Contact forces on a line: energy bounds for AAABC with masses 3 : 4 : 6

Particles on a continuous line, at zero total momentum, have H = Σpᵢ²/2mᵢ − Σgᵢⱼ δ(xᵢ − xⱼ), with ħ = 1, masses m_A = 3, m_B = 4 and m_C = 6, and couplings g_AA = 2, g_AB = 4, g_AC = 2 and g_BC = 1. Like particles are bosons. Bound the bottom E of the spectrum of AAABC, and test its stability.

Bounds given as decimals are rounded outwards (lower ones down, upper ones up), and decimal values of ε down. Percentages come from the printed numbers.

Pairs. If the kinetic energy is shared out as Σaᵢⱼpᵢⱼ², with pᵢⱼ conjugate to xᵢ − xⱼ, each attractive pair contributes at least −g²/4a. With μ the reduced mass, the naive a = 1/(8μ) drops the pairs' overall motion, and Hall and Post's a = (mᵢ + mⱼ)/(2μΣm) does not. Their optimized version also mixes spectators' momenta into each pᵢⱼ (particles are numbered alphabetically). Percentages are gaps to the best upper bound, relative to its size.
The attractive pairs AA, AB, AC and BC get a = (1/12, 7/96, 1/16, 5/96) and E ≥ 3 × (−12) + 3 × (−384/7) + 3 × (−16) − 24/5 = −8868/35 (121%), or a = (2/19, 49/456, 9/76, 25/228) and E ≥ 3 × (−19/2) + 3 × (−1824/49) + 3 × (−76/9) − 57/25 ≥ −167.8 (46%). With p₁₂ = (p₁ − p₂)/2, p₁₄ = (p₁ − p₄)/2 − (11/80)(p₂ + p₃) − (3/40)p₅, p₁₅ = (p₁ − p₅)/2 − (2/47)(p₂ + p₃) + (1/94)p₄ and p₄₅ = (p₄ − p₅)/2 + (7/82)(p₁ + p₂ + p₃), the shares can be a = (0.09419, 0.1697, 0.09176, 0.04454), rounded down, and E ≥ −140.9 (23%).

Orderings. Cut space into the orderings of the particles, and split each contact's g into shares y and y′ for the two orderings that meet there. In one ordering, give the particles numbers u that step up by y from left to right. Completing the squares |∂ᵢΨ + 2mᵢuᵢΨ|², with Σmu shifted to 0, absorbs those shares and leaves the energy ε = −2[Σmu² − (Σmu)²/Σm], so E ≥ min ε. One choice is y = g/2. Another is Barta's, 2mᵢuᵢ = −∂ᵢ ln ψ for ψ = exp(−Σκᵢⱼ|xᵢ − xⱼ|) with κ = μg, and then ε is ψ's local energy. Mirror images are counted together.
Here κ = 3 (AA), 48/7 (AB), 4 (AC) and 12/5 (BC).
ordering | ε for y = g/2 | 2mu from ψ | its ε
AAABC | −2211/19 | −118/7, −76/7, −34/7, 636/35, 72/5 | −129.5
AAACB | −1122/19 | −118/7, −76/7, −34/7, 48/5, 804/35 | −144.6
AABAC | −3828/19 | −118/7, −76/7, 156/35, 62/7, 72/5 | −99.9
AABCA | −1683/19 | −118/7, −76/7, 156/35, 32/5, 118/7 | −120.3
AACAB | −1980/19 | −118/7, −76/7, 8/5, 22/7, 804/35 | −134.9
AACBA | −1320/19 | −118/7, −76/7, 8/5, 324/35, 118/7 | −125.3
ABAAC | −3408/19 | −118/7, −324/35, 20/7, 62/7, 72/5 | −89.8
ABACA | −2988/19 | −118/7, −324/35, 20/7, 32/5, 118/7 | −110.3
ACAAB | −2148/19 | −118/7, −32/5, −20/7, 22/7, 804/35 | −119.8
BAAAC | −132 | −804/35, −22/7, 20/7, 62/7, 72/5 | −99.4
Halving is limited by AABAC, where u = (0, 1, 3, 5, 6) and E ≥ −2[330 − 66²/19] = −3828/19 (75%). Barta's choice is limited by AAACB, and gives E ≥ −144.6 (26%).

Best shares. Maximizing min ε, with y + y′ ≥ g at each contact, is a convex problem, whose solution is rounded here. The last column compares its multipliers with the orderings' probabilities in the best one-term trial state, each rounded so that they add up to 1.
ordering | y | ε | probability
AAABC | 1, 1, 2.633, −0.595 | −115.4 | 0.094 / 0.093
AAACB | 1, 1, 1.463, 1.595 | −115.4 | 0.077 / 0.068
AABAC | 1, 2.109, 1.367, −0.049 | −115.4 | 0.107 / 0.118
AABCA | 1, 2.287, 0.124, 2.049 | −115.4 | 0.121 / 0.118
AACAB | 1, 1.621, 0.537, 2.124 | −115.4 | 0.091 / 0.081
AACBA | 1, 1.756, 0.876, 1.876 | −115.4 | 0.114 / 0.110
ABAAC | 1.635, 1.891, 1, 0.08 | −115.4 | 0.104 / 0.118
ABACA | 1.756, 1.713, 0.244, 1.92 | −115.4 | 0.120 / 0.118
ACAAB | 1.811, 0.379, 1, 2.244 | −115.4 | 0.093 / 0.088
BAAAC | 2.365, 1, 1, 0.189 | −115.4 | 0.079 / 0.088
So E ≥ −115.4, and with six decimals in y, E ≥ −115.34 (0.46%, 0.2 s).

Upper bounds. The state exp(−Σ c × gap between neighbours) is continuous if each rate c depends only on the two groups that the gap separates, and an ordering then has weight Π1/c, as does its mirror image.
Barta's ψ has c = 118/7 (A|AABC), 804/35 (B|AAAC), 72/5 (C|AAAB), 194/7 (AA|ABC), 914/35 (AB|AAC), 814/35 (AC|AAB) and 228/7 (BC|AAA), and the weighted mean of its unrounded ε gives E ≤ −113.9. Rates (17, 23, 17, 27, 27, 25, 32) give −114.55, and a sum of six such terms gives −114.81 (2.7 s).

Result. The same method bounds the fragments, whose energies are the break-up thresholds. For the whole cluster, −115.34 ≤ E ≤ −114.81. The thresholds obey E(AAAB) ≥ −76.79, E(AABC) ≥ −60.39, E(AAB) + E(AC) ≥ −42.33 and E(AAAC) ≥ −35.00, and the rest are no lower than the last, so AAABC is stable by at least 38.